22 + 1 + 2 unequal charges on the sphere S² with the Coulomb repulsion 1/r

25 classical particles lie on the unit sphere in ℝ³: 22 of kind A with charge q = 1, 1 of kind B with charge q = 2 and 2 of kind C with charge q = 3. A pair at chord distance r has the energy qq′ times 1/r. Enclose the lowest total energy E₀.

Bounds are rounded outwards (lower ones down, upper ones up). Unless stated otherwise, gaps come from the printed bounds.

With t = x·y = 1 − r²/2, two unit charges have f(t) = 1/(2 − 2t)^(1/2). The zonal polynomials of S² are P₁ = t, P₂ = (3t² − 1)/2, P₃ = (5t³ − 3t)/2, P₄ = (35t⁴ − 30t² + 3)/8, … By the addition theorem, Σ_ij z_i z_j P_k(t_ij) ≥ 0 for any weights z.

First take z = q. Then any h = Σ c_k P_k ≤ f with c₁, c₂, … ≥ 0 gives E₀ ≥ [900c₀ − 44h(1)]/2, as Σq = 30 and Σq² = 44. That is the Delsarte–Yudin problem for M = 225/11 ≈ 20.455 equal particles. If their low multipoles vanished, a particle's partners would have Σ t^j = M⟨t^j⟩ − 1, with the uniform average ⟨t^j⟩, that is −1, 5.8182, −1, 3.0909, −1, 1.9221, … The best h of degree m touches f at the nodes t of their Gauss or Radau rule, with weights w, and proves 22 Σ w f. The table skips some m, and uses the unrounded t and w.
m | t (w) | f(t) | lower bound
1 | −0.051 (19.45) | 0.6896 | 295.1
2 | −1 (4.82), 0.261 (14.63) | 0.5000, 0.8226 | 317.8
3 | −0.605 (9.56), 0.484 (9.89) | 0.5581, 0.9841 | 331.6
4 | −1 (2.09), −0.345 (9.7), 0.579 (7.66) | 0.5000, 0.6096, 1.090 | 336.89
5 | −0.799 (5.06), −0.102 (8.3), 0.640 (6.09) | 0.5271, 0.6735, 1.178 | 339.60
7 | −0.964 (1.44), −0.618 (5.46), 0.022 (7.11), 0.662 (5.44) | 0.5046, 0.5558, 0.7151, 1.217 | 340.36

A single h touches f at the same t for all pairs, whatever their charges. Instead give pairs of the kinds a and b their own h_ab = c_ab + Σ G_k[a, b] P_k ≤ f. If the matrices G_k are positive semidefinite, each multipole term T_k = ½ Σ_ij q_i q_j G_k[a_i, a_j] P_k(t_ij) is nonnegative, and E is a constant plus Σ_pairs qq′(f − h_ab) + Σ T_k. A certificate of degree 3, checked in interval arithmetic, is
h_AA = 0.8244 + 0.548 P₁ + 0.299 P₂ + 0.142 P₃
h_AB = 0.821 + 0.522 P₁ + 0.27 P₂ + 0.112 P₃
h_AC = 0.8161 + 0.499 P₁ + 0.244 P₂ + 0.09 P₃
h_BC = 0.8096 + 0.476 P₁ + 0.22 P₂ + 0.071 P₃
h_CC = 0.8026 + 0.455 P₁ + 0.2 P₂ + 0.058 P₃
The lone B has no pair of its own, and G_k[B, B] = 0.498, 0.245, 0.089. The G_k pass an exact positivity test, with determinants 1.0×10⁻⁸, 2.8×10⁻⁷, 9.0×10⁻⁸. The constant is qq′c_ab for each pair, less ½q² Σ_k G_k[a, a] for each particle:
E₀ ≥ 231 × 0.8244 + 44 × 0.821 + 132 × 0.8161 + 12 × 0.8096 + 9 × 0.8026 − 11 × 0.989 − 2 × 0.832 − 9 × 0.713 = 332.2642.

Semidefinite programs give the best certificates. The middle columns are the dual optimum's nearest shell with at least 0.05 partners, as t (partners), and are uncertified.
degree | A around A | A around B | A around C | B around C | C around C | lower bound | seconds
1 | −0.019 (21) | −0.055 (22) | −0.091 (22) | −0.129 (1) | −0.168 (1) | 295.3 | 0.09
2 | 0.305 (16.13) | 0.255 (15.36) | 0.203 (15.57) | 0.147 (1) | 0.088 (1) | 318.2 | 0.2
3 | 0.537 (10.72) | 0.474 (10.86) | 0.406 (11.24) | 0.332 (0.62) | 0.253 (0.55) | 332.3 | 0.2
5 | 0.71 (6.3) | 0.624 (6.32) | 0.519 (8.23) | 0.413 (0.66) | 0.291 (0.15) | 341.35 | 0.3
8 | 0.758 (4.47) | 0.664 (6.67) | 0.594 (7.04) | −0.14 (0.82) | −0.718 (0.42) | 343.350 | 0.6
13 | 0.759 (4.41) | 0.665 (6.61) | 0.594 (7.02) | −0.062 (0.48) | −0.661 (0.68) | 343.376 | 0.9
22 | 0.76 (4.39) | 0.665 (6.62) | 0.594 (7.01) | −0.063 (0.51) | −0.673 (0.67) | 343.381 | 1.4

The best of 800 numerical descents (point group C2) has its nearest pairs in these ranges (up to four in a row).
pairs | t (partners) | energy of all such pairs
A around A | 0.8 to 0.69 (4.64), 0.47 to 0.05 (6.45), −0.11 to −0.61 (6.09), −0.68 to −0.9 (3.18) | 194.8863
A around B | 0.67 to 0.66 (4), 0.11 to 0.06 (6), −0.36 (2), −0.48 to −0.54 (6) | 32.0474
A around C | 0.62 to 0.58 (5), 0.5 (1), 0.06 to 0.0001 (7), −0.28 (1) | 100.0823
B around C | 0.45 (1) | 11.4848
C around C | −0.59 (1) | 5.0509
So 343.381 ≤ E₀ ≤ 343.552. Relative to the correlation energy (the 84.45 saved over random positions), the gap is 3.8% with a single h of degree 7, and with matrices 57% at degree 1, 30% at 2, 13% at 3, 2.6% at 5, 0.24% at 8, 0.21% at 13 and 0.20% at 22.

From unrounded values, the last gap comes from f − h on AA pairs (28%), f − h on BC pairs (13%), f − h on AC pairs (9%), T₅ (8%) and other terms, each no larger (42% in all). In the degree-22 certificate, the top eigenvectors of G₁, G₂, …, times the charges, weight a C 2.59, 2.19, 1.72, 1.17, 0.55, −0.13, −0.89 times as much as an A, against the charge ratio 3.